A local average in the repulsive lattice gas on the square lattice

The infinite square lattice has a site at each integer (x,y). Bonds join sites that differ by (1,0) or (0,1). Each site holds n = 0 or 1 particles. The Boltzmann weight has a factor (1/5)^(nᵢnⱼ) for each bond. Bound ⟨nᵢ⟩ on site (0,0), averaged over the lattice's symmetries, in any periodic Gibbs state.

Bounds are rounded outwards (lower ones down, upper ones up), and the gaps between them come from the printed numbers.

Averaging over lattice symmetries keeps a state Gibbs. In a Gibbs state any finite set of free sites has Boltzmann probabilities given its boundary (the Dobrushin–Lanford–Ruelle equations), but the boundary's distribution is unknown. So any quantity's average lies between its least and greatest conditional mean, and terms that average to zero by symmetry may be added to it first. The tables give these conditional means, with one boundary state for each distinct row of means, and in each ⟨X⟩ is the wanted average.

Let site 0 = (0,0) be free, with the boundary 1 = (1,0), 2 = (−1,0), 3 = (0,1), 4 = (0,−1). Take X = n₀ and Y = (n₁ + n₂ + n₃ + n₄)/4. By symmetry ⟨X⟩ = ⟨Y⟩.
boundary | odds 0:1 | X | Y | X − (4/7)(X − Y) | X − (1/3)(X − Y)
0000 | 1:1 | 1/2 | 0 | 3/14 | 0.333
0001 | 5:1 | 1/6 | 1/4 | 3/14 | 0.194
0011 | 25:1 | 1/26 | 1/2 | 0.302 | 0.192
0111 | 125:1 | 1/126 | 3/4 | 0.432 | 0.255
1111 | 625:1 | 1/626 | 1 | 0.572 | 314/939
X − (4/7)(X − Y) is least at 0000 and 0001, so ⟨X⟩ ≥ 3/14. X − (1/3)(X − Y) is greatest at 1111, so ⟨X⟩ ≤ 314/939.

Let sites 0 = (0,0) and 1 = (0,1) be free, with the boundary 2 = (1,0), 3 = (−1,0), 4 = (0,−1), 5 = (1,1), 6 = (−1,1), 7 = (0,2). Take X = (n₀ + n₁)/2, Y = (n₂ + n₃ + n₄ + n₅ + n₆ + n₇)/6, V = n₀n₁ and W = (n₀n₂ + n₀n₃ + n₁n₅ + n₁n₆)/4. By symmetry ⟨X⟩ = ⟨Y⟩ and ⟨V⟩ = ⟨W⟩.
boundary | odds 00:01:10:11 | X | Y | V | W | X − (13/32)(X − Y) | X − (1/9)(X − Y) − (6/7)(V − W)
000000 | 5:5:5:1 | 3/8 | 0 | 1/16 | 0 | 57/256 | 0.280
000001 | 25:5:25:1 | 2/7 | 1/6 | 1/56 | 0 | 0.237 | 0.257
000010 | 25:5:25:1 | 2/7 | 1/6 | 1/56 | 3/112 | 0.237 | 0.280
000011 | 125:5:125:1 | 33/128 | 1/3 | 1/256 | 3/512 | 0.288 | 0.268
000110 | 125:5:125:1 | 33/128 | 1/3 | 1/256 | 3/256 | 0.288 | 0.273
000111 | 625:5:625:1 | 79/314 | 1/2 | 1/1256 | 3/1256 | 0.353 | 925/3297
001001 | 125:25:25:1 | 13/88 | 1/3 | 1/176 | 0 | 0.223 | 0.163
001010 | 125:25:25:1 | 13/88 | 1/3 | 1/176 | 13/352 | 0.223 | 0.195
001011 | 625:25:125:1 | 19/194 | 1/2 | 1/776 | 13/1552 | 0.261 | 0.149
001110 | 625:25:125:1 | 19/194 | 1/2 | 1/776 | 13/776 | 0.261 | 0.156
001111 | 3125:25:625:1 | 0.0863 | 2/3 | 1/3776 | 13/3776 | 0.322 | 0.154
010010 | 125:25:25:1 | 13/88 | 1/3 | 1/176 | 13/176 | 0.223 | 0.227
010011 | 625:25:125:1 | 19/194 | 1/2 | 1/776 | 19/388 | 0.261 | 0.183
010110 | 625:25:125:1 | 19/194 | 1/2 | 1/776 | 89/1552 | 0.261 | 0.191
010111 | 3125:25:625:1 | 0.086 | 2/3 | 1/3776 | 0.045 | 0.322 | 0.189
011011 | 3125:125:125:1 | 63/1688 | 2/3 | 1/3376 | 63/3376 | 0.293 | 0.123
011110 | 3125:125:125:1 | 63/1688 | 2/3 | 1/3376 | 0.028 | 0.293 | 0.131
011111 | 15625:125:625:1 | 47/2047 | 5/6 | 1/16376 | 0.013 | 0.352 | 0.124
110110 | 3125:125:125:1 | 63/1688 | 2/3 | 1/3376 | 63/1688 | 0.293 | 0.139
110111 | 15625:125:625:1 | 47/2047 | 5/6 | 1/16376 | 47/2047 | 0.352 | 0.133
111111 | 78125:625:625:1 | 0.008 | 1 | 1/79376 | 0.008 | 0.411 | 0.125
X − (13/32)(X − Y) is least at 000000, so ⟨X⟩ ≥ 57/256. X − (1/9)(X − Y) − (6/7)(V − W) is greatest at 000111, so ⟨X⟩ ≤ 925/3297.

Using every such identity gives a linear program for the boundary states' probabilities. Each row below adds one set of free sites, which replaces any that it contains. Gaps are relative to |⟨nᵢ⟩|, which is 0.252 at the last row's midpoint.
region added | unknowns | ⟨nᵢ⟩ ≥ | ⟨nᵢ⟩ ≤ | gap | time
each single site | 6 | 0.214 | 0.334 | 48% | 0.02 s
(0,0), (0,1) | 24 | 0.228 | 0.271 | 17% | 0.02 s
(0,0), (1,0), (0,1) | 72 | 0.241 | 0.266 | 9.9% | 0.06 s
(0,0), (0,1), (0,2) | 156 | 0.245 | 0.266 | 8.3% | 0.2 s
(0,0), (1,0), (0,1), (1,1) | 127 | 0.246 | 0.266 | 7.9% | 0.1 s
(1,−1), (0,0), (1,0), (2,0), (1,1) | 94 | 0.246 | 0.266 | 7.9% | 0.1 s
(1,−1), (0,0), (1,0), (2,0), (0,1), (1,1) | 272 | 0.2477 | 0.2559 | 3.3% | 1 s
(1,−1), (2,−1), (0,0), (1,0), (2,0), (0,1), (1,1) | 288 | 0.2489 | 0.2558 | 2.7% | 2 s
(1,−1), (0,0), (1,0), (2,0), (0,1), (1,1), (2,1), (1,2) | 576 | 0.2491 | 0.2546 | 2.2% | 10 s

In row 6, the range is [0.114, 0.494] from one region and its own symmetries alone, [0.242, 0.268] with identities between single sites and [0.246, 0.266] with those between pairs. With the weight (1/5)^(nᵢnⱼ) changed to w^(nᵢnⱼ), row 6 gives [0.223, 0.259] at w = 1/15, [0.233, 0.261] at w = 1/8, [0.273, 0.282] at w = 1/3 and [0.312, 0.316] at w = 1/2.